The vorticity at which a superconducting disc nucleates in a non-uniform field

The linearized Ginzburg–Landau operator H = (−i∇ − A)² acts on the continuum disc r < 1, with ∂ψ/∂r = 0 at r = 1. The field is B = 4 − 16r², so A_φ = 2r − 4r³. Which angular factor e^(imφ) has the lowest level E, and what is E?

Bounds are rounded outwards (lower ones down, upper ones up). Gaps come from the printed numbers.

The enclosed flux is Φ = 2r² − 4r⁴ quanta, and sector m has the potential (m − Φ)²/r². Since −2 ≤ Φ ≤ 0.25, any m < −2 or m > 1 has a higher potential everywhere than the nearer of those two, and can't be lowest. Put x = r² and write the radial function as r^|m| f(x). For f > 0 obeying the boundary conditions, a sector's lowest level lies within the range of Hf/f (Barta). When its numerator and denominator are expanded in x^j(1 − x)^(n − j), with n the larger degree, Hf/f is a weighted mean of the ratios of their coefficients. Numerical solutions suggest separating the sectors at 2.2.

m = 0: Hf = −4x f″ − 4f′ + (4x − 16x² + 16x³)f, with f′(1) = 0.
  f = 3 + x − 2x² + x³, f′ = 1 − 4x + 3x²,
  Hf/f = (−4 + 44x − 80x² + 24x³ + 52x⁴ − 48x⁵ + 16x⁶)/(3 + x − 2x² + x³).
The ratios are −4/3 ≈ −1.33, 20/19 ≈ 1.05, 80/48 ≈ 1.67, 64/63 ≈ 1.02, 24/46 ≈ 0.52, 4/18 ≈ 0.22, 4/3 ≈ 1.33, all below 2.2.

m = −2: Hf = −4x f″ − 12f′ + (8 − 12x − 16x² + 16x³)f, with f′(1) = −f(1).
  f = 2 − x, f′ = −1,
  Hf/f = (28 − 32x − 20x² + 48x³ − 16x⁴)/(2 − x).
The ratios are 28/2 ≈ 14.00, 80/7 ≈ 11.43, 52/9 ≈ 5.78, 24/5 ≈ 4.80, 8/1 ≈ 8.00, all above 2.2.

m = −1: Hf = −4x f″ − 8f′ + (4 − 4x − 16x² + 16x³)f, with f′(1) = −½f(1).
  f = 5 + x − 3x² + x³, f′ = 1 − 6x + 3x²,
  Hf/f = (12 + 56x − 144x² + 80x³ + 60x⁴ − 64x⁵ + 16x⁶)/(5 + x − 3x² + x³).
The ratios are 12/5 ≈ 2.40, 128/31 ≈ 4.13, 316/77 ≈ 4.10, 304/99 ≈ 3.07, 176/70 ≈ 2.51, 72/26 ≈ 2.77, 16/4 ≈ 4.00, all above 2.2.

m = 1: Hf = −4x f″ − 8f′ − (4 − 12x + 16x² − 16x³)f, with f′(1) = −½f(1).
  f = 9 − 8x + 3x², f′ = −8 + 6x,
  Hf/f = (28 + 68x − 252x² + 308x³ − 176x⁴ + 48x⁵)/(9 − 8x + 3x²).
The ratios are 28/9 ≈ 3.11, 208/37 ≈ 5.62, 300/61 ≈ 4.92, 240/51 ≈ 4.71, 96/22 ≈ 4.36, 24/4 ≈ 6.00, all above 2.2.

So the ground state has m = 0. Polynomials fitted to flatten Hf/f about the numerical energies, checked exactly, for it and for m = −1, which lies about 2.65 higher:
degree | E ≥ | E ≤ | m = −1 level ≥ | ≤ | E's gap/splitting | seconds
3 | 0.15 | 1.11 | 2.7 | 3.9 | 0.36 | 0.008
4 | 0.631 | 0.657 | 3.22 | 3.36 | 0.0098 | 0.01
6 | 0.6429 | 0.6466 | 3.2909 | 3.2955 | 0.0014 | 0.01
8 | 0.644681 | 0.644699 | 3.293131 | 3.293207 | 6.8e-6 | 0.02

The candidate sectors' lowest levels are about 7.406 (m = −2), 3.293 (m = −1), 0.645 (m = 0) and 4.882 (m = 1).

The lowest sector as B is scaled:
factor | m | lower | upper
0.3 | 0 | 0.0598 | 0.0599
0.55 | 0 | 0.1996 | 0.1997
0.85 | 0 | 0.4701 | 0.4702
1 | 0 | 0.6446 | 0.6447
1.1 | 0 | 0.7746 | 0.7747